A lower bound from overlapping impurity models for a C₁₃H₁₃ anion with one hexagon in the Hubbard model

The neutral parent is C₁₃H₁₃, with the SMILES [CH2]C(=Cc1ccccc1)C(=C)C=C. Its 13 carbons, numbered in that order, have one π orbital each, and the 13 bonds are 1–2–…–9, 10–11, 12–13, 2–10, 4–9 and 10–12. The Hamiltonian is H = −t Σ hᵢⱼ + U Σ nᵢ↑nᵢ↓, where hᵢⱼ = Σσ (c†ᵢσ cⱼσ + h.c.) hops along a bond. Here t = 1 and U = 4, so energies are in units of t.

We bound E₀, the lowest energy of this finite lattice model with 14 π electrons, by writing H as small impurity models plus free electrons.

Bounds are rounded outwards (lower ones down, upper ones up). Gaps and their percentages come from the printed numbers.

The Hückel levels are ±2.223, ±1.966, ±1.376, ±1 (twice), ±0.552 and 0, so 14 free electrons close a shell below a gap of 0.552. The best determinant found, which breaks spin symmetry with |n↑ − n↓| up to 0.88, gives −2.887 and a matrix-product state of bond dimension 320 gives E₀ ≤ −4.692. The difference, 1.805, serves as the correlation energy.

Let P be the spin-summed density matrix of free electrons at a temperature τ. For τ = 1, the best of seven tried for single atoms, the chemical potential is 0.23 and the occupations, each rounded from its full value, are 1.84, 1.80, 1.66, 1.55 (×2), 1.37, 1.11, 0.84, 0.63 (×2), 0.48, 0.30 and 0.24. In P, atom i is tied to just one other orbital, its bath fᵢ ∝ Σ Pᵢⱼcⱼ over j ≠ i. Since 4n↑n↓ = 2(n − 1)² + 2(n − 1), we take from H, for each atom, the two-orbital piece 2(nᵢ − 1)² − vΣσ(c†ᵢσfᵢσ + h.c.) + a(nᵢ − 1) + b(Σσ f†ᵢσfᵢσ − 1), with fᵢ normalized. What remains has no interaction, and the lowest energies of all the parts add up to a lower bound, although the fᵢ overlap. A piece's lowest energy is taken over all electron numbers. Below, fᵢ is row i of 100P, rounded and without its smallest entries, for the first of the equivalent atoms; v, a and b are tuned; and the slack is the piece's mean in the symmetry-averaged trial state less its bound.

atoms | fᵢ ∝ | v | a | b | energy ≥ | slack
1 | 41c₂ − 3c₁₁ − 2c₃ − 2c₄ − 2c₁₂ | 0.42 | −0.94 | −0.21 | −0.3364 | 0.105
2 | 41c₁ + 38c₃ + 36c₁₀ − 2c₅ − 2c₉ − 2c₁₃ | 0.75 | −0.74 | −0.29 | −0.8191 | 0.163
3 | 38c₂ + 38c₄ − 2c₁ − 2c₆ − 2c₈ − 2c₁₁ − 2c₁₂ | 0.52 | −0.98 | −0.29 | −0.4741 | 0.160
4 | 38c₃ + 38c₅ + 38c₉ − 5c₇ − 2c₁ − 2c₁₀ | 0.71 | −0.8 | −0.35 | −0.7527 | 0.149
5, 9 | 41c₆ + 38c₄ − 5c₈ − 2c₂ | 0.59 | −0.83 | −0.36 | −0.5624 | 0.121
6, 8 | 41c₅ + 40c₇ − 5c₉ − 2c₃ | 0.65 | −0.75 | −0.26 | −0.6582 | 0.107
7 | 40c₆ + 40c₈ − 5c₄ | 0.57 | −0.87 | −0.34 | −0.5359 | 0.118
10 | 41c₁₁ + 38c₁₂ + 36c₂ − 2c₄ − 2c₁₃ | 0.72 | −0.82 | −0.36 | −0.7699 | 0.169
11 | 41c₁₀ − 3c₁ − 3c₁₃ − 2c₃ − 2c₁₂ | 0.4 | −0.93 | −0.19 | −0.3090 | 0.086
12 | 43c₁₃ + 38c₁₀ − 2c₁ − 2c₃ − 2c₁₁ | 0.66 | −0.74 | −0.23 | −0.6758 | 0.125
13 | 43c₁₂ − 3c₁₁ − 2c₂ − 2c₁₀ | 0.42 | −0.9 | −0.21 | −0.3331 | 0.065

The 13 pieces add up to at least −7.4472. H's one-body matrix less theirs has eigenvalues e = 0.853, 0.913, 0.934, 0.983, 0.990, 0.994, 0.996, 0.997, 0.998, 1.075, 1.284, 1.641 and 1.931, and the remainder is Σ e(n − 1) over those orbitals, plus (U/2)(14 − 13) = 2. With 14 electrons Σ e(n − 1) is at least −1.264, so E₀ ≥ 2 − 1.264 − 7.4472 = −6.7112. The 13 pieces' slacks add up to 1.596, which is 79% of the 2.0192 between this and the upper bound. The pieces take so much hopping that the gap at the Fermi level shrinks from 0.552 to almost nothing in the remainder.

With P unrounded, τ sets how far the baths reach. A piece can also be a bond with its baths (orthogonalized to it and each other), any one-body terms and tuned shares of U. Each bound is found and verified in about 0.5 s for atoms and 2.4 s for bonds, and gaps are shares of the correlation energy.

τ | neighbours' share of Σ Pᵢⱼ², i ≠ j | E₀ ≥ from 13 atoms | gap | E₀ ≥ from 13 bonds | gap
0.1 | 86% | −7.263 | 142% | −5.791 | 61%
0.2 | 89% | −7.090 | 133% | −5.780 | 60%
0.3 | 92% | −6.968 | 126% | −5.740 | 58%
0.5 | 96% | −6.773 | 115% | −5.615 | 51%
0.7 | 98% | −6.695 | 111% | −5.525 | 46%
1 | 99% | −6.694 | 111% | −5.472 | 43%
2 | 99.9% | −6.817 | 118% | −5.598 | 50%

At τ = 1, the 16 connected triples with their baths (up to six orbitals, 70 s) give E₀ ≥ −5.138, a gap of 25%. Without baths, the bounds and gaps are −12.232 (418%) for atoms, −9.188 (249%) for bonds, −6.779 (116%) for triples and −5.666 (54%) for connected sets of four. At best, −5.138 ≤ E₀ ≤ −4.692. At other U, the best of those temperatures give:

U | best determinant | E₀ ≤ | τ | E₀ ≥ from atoms | gap | τ | E₀ ≥ from bonds | gap
0.5 | −14.322 | −14.383 | 0.1 | −14.476 | 152% | 0.1 | −14.409 | 43%
1 | −12.418 | −12.662 | 0.1 | −12.978 | 130% | 0.1 | −12.751 | 36%
2 | −8.657 | −9.584 | 0.5 | −10.580 | 107% | 0.1 | −9.923 | 37%
8 | 3.769 | 2.065 | 2 | −0.843 | 171% | 2 | 0.721 | 79%